Classical Heisenberg spins on the zincblende lattice, with J₁ and J₂′

The infinite zincblende lattice has sites (0,0,0) of type A and (1,1,1) of type B, repeated with periods (2,2,0), (2,0,2) and (0,2,2), with metric R² = x² + y² + z². Each site has a classical unit vector S in three dimensions, and H = Σ J Sᵢ·Sⱼ, counting each pair once, with couplings labelled by symmetry class.

class | R² | example | pairs per site
1 | 3 | (0,0,0) to (1,1,1), A–B | 2
2′ | 8 | (−1,−1,1) to (1,1,1), B–B | 3

Bound the ground-state energy per site, E₀, for (J₁, J₂′) = (−12, 13), (12, 1), (−4, 1) and (3, 2).

Decimal bounds are rounded outwards (lower ones down, upper ones up). Gaps come from the printed bounds.

The Luttinger–Tisza method relaxes |S| = 1 on every site to ⟨|S|²⟩ = 1 on average. The energy is then a quadratic form in Fourier modes, so E₀ ≥ min λ(k), where λ is the lowest eigenvalue of Λ = ½ Σ J e^(ik·r), summed over the separations r from one sublattice to another. Here k·r = ux + vy + wz, and the sublattices are those of (0,0,0) and (1,1,1). The nonzero upper entries are
Λ₁₂ = 2J₁(cos u cos v cos w − i sin u sin v sin w)
Λ₂₂ = 2J₂′(cos 2u cos 2v + cos 2u cos 2w + cos 2v cos 2w)

Symmetric points of the zone, with some exact eigenvalues, are:
k₁ = (0°, 0°, 0°)
k₂ = (90°, 0°, 0°): −2J₂′, 0
k₃ = (90°, 45°, 0°): −2J₂′, 0
k₄ = (45°, 45°, 45°): −J₁, J₁

For (−12, 13), in terms of each class's mean C = ⟨Sᵢ·Sⱼ⟩, the energy per site is E = −24C₁ + 39C₂′ ≥ −63. A squared sum of the spins a, b, c, … of a cluster is never negative, and averaging it over the cluster's symmetry images constrains these means. Brackets give the classes of its pairs. Elaborate squares can do better than simple ones, but are listed only where they match the best bound from λ.
On the centred tetrahedron a (1,−1,−1), b (−1,1,−1), c (0,0,0), d (−1,−1,1), e (1,1,1) [ac, bc, cd, ce in class 1; ab, ad, ae, bd, be, de in 2′], L₁ = ⟨|a + b − c + d + e|²⟩ = 5 − 8C₁ + 12C₂′ ≥ 0.
On the regular tetrahedron a (1,−1,−1), b (−1,1,−1), c (−1,−1,1), d (1,1,1) [all pairs in class 2′], ⟨|a + b + c + d|²⟩ = 4 + 12C₂′, so L₂ = 1 + 3C₂′ ≥ 0. So E + 16 = 3L₁ + L₂ ≥ 0.
In floating point, λ = −6.7930, −26, −26, −12 at the symmetric points. The least found is −26, at k₂ and k₃. That is weaker than the bound so far. The eigenvector at (90°, 45°, 0°) would need |S|² = (0, 2) on the sublattices.
Lyons and Kaplan fix ⟨|S|²⟩ on each type of site, so a shift of Λ’s diagonal that sums to zero costs unit spins nothing. Adding −133/13 on A and 133/13 on B lifts the least λ to −15.7692, at every k sampled. A grid of N steps along each reciprocal period misses at most B(2π/N)²/8, where B sums bounds on Λ's second derivatives in those phases. With B = 261/2, the grid N = 64 (refined only where needed, in interval arithmetic) has the least λ = −15.7692, and so proves E₀ ≥ −15.93, in 3 s.
Coplanar spins at azimuth k·r + φ on the site at r (one φ for each sublattice), with k = (0°, 0°, 76.7°), φ = (0°, 0°), all at polar angle 90° (as whenever none is given), have C = (0.2300, −0.2628) and E ≤ −15.7692. So −15.93 ≤ E₀ ≤ −15.7692. Relative to the size of the upper bound, the gaps were 300% (bonds), 1.5% (squares) and 1.0% (Lyons–Kaplan, all from the grid and rounding).

For (12, 1), E = 24C₁ + 3C₂′ ≥ −27.
On (0,0,0), (−1,−1,1), (1,1,1) [ab, ac in 1; bc in 2′], ⟨|2a + b + c|²⟩ = 6 + 8C₁ + 2C₂′, so L₃ = 3 + 4C₁ + C₂′ ≥ 0. So E + 21 = 3L₃ + 12(1 + C₁) ≥ 0.
Here λ = −21.1868, −2, −2, −12 at the symmetric points. The least found is −21.1868, at k₁. That is weaker than the bound so far. The eigenvector at (0°, 0°, 0°) would need |S|² = (1.12, 0.88) on the sublattices.
Adding 3 on A and −3 on B lifts the least λ to −21, at k₁.
Collinear spins with k = (0°, 0°, 0°), φ = (0°, 180°) have C = (−1, 1) and E = −21. So E₀ = −21. The gaps were 29% (bonds) and 0 (squares).

For (−4, 1), E = −8C₁ + 3C₂′ ≥ −11.
On the sites of L₁, ⟨|4c − a − b − d − e|²⟩ = 20 − 32C₁ + 12C₂′, so L₄ = 5 − 8C₁ + 3C₂′ ≥ 0. So E + 5 = L₄ ≥ 0.
Here λ = −5.5440, −2, −2, −4 at the symmetric points. The least found is −5.5440, at k₁. That is weaker than the bound so far. The eigenvector at (0°, 0°, 0°) would need |S|² = (1.35, 0.65) on the sublattices.
Adding 3 on A and −3 on B lifts the least λ to −5, at every k sampled.
Collinear spins with k = (0°, 0°, 0°), φ = (0°, 0°) have C = (1, 1) and E = −5. So E₀ = −5. The gaps were 120% (bonds) and 0 (squares).

For (3, 2), E = 6C₁ + 6C₂′ ≥ −12.
On the sites of L₁, ⟨|a + b + 2c + d + e|²⟩ = 8 + 16C₁ + 12C₂′, so L₅ = 2 + 4C₁ + 3C₂′ ≥ 0.
On the sites of L₁, L₆ = ⟨|a + b + c + d + e|²⟩ = 5 + 8C₁ + 12C₂′ ≥ 0. So E + 13/4 = L₅ + (1/4)L₆ ≥ 0.
Here λ = −2.4853, −4, −4, −3 at the symmetric points. The least found is −4, at k₂ and k₃. That is weaker than the bound so far. The eigenvector at (90°, 15°, 0°) would need |S|² = (0, 2) on the sublattices.
Adding −7/8 on A and 7/8 on B lifts the least λ to −25/8, at every k sampled. With B = 171/8, the grid N = 64 has the least λ = −25/8, and so proves E₀ ≥ −3.151, in 3 s.
Coplanar spins with k = (0°, 0°, 68°), φ = (0°, 180°) have C = (−0.3746066, −0.1462265) and E ≤ −3.1249. So −3.151 ≤ E₀ ≤ −3.1249. The gaps were 284% (bonds), 4.0% (squares) and 0.84% (Lyons–Kaplan, all from the grid and rounding).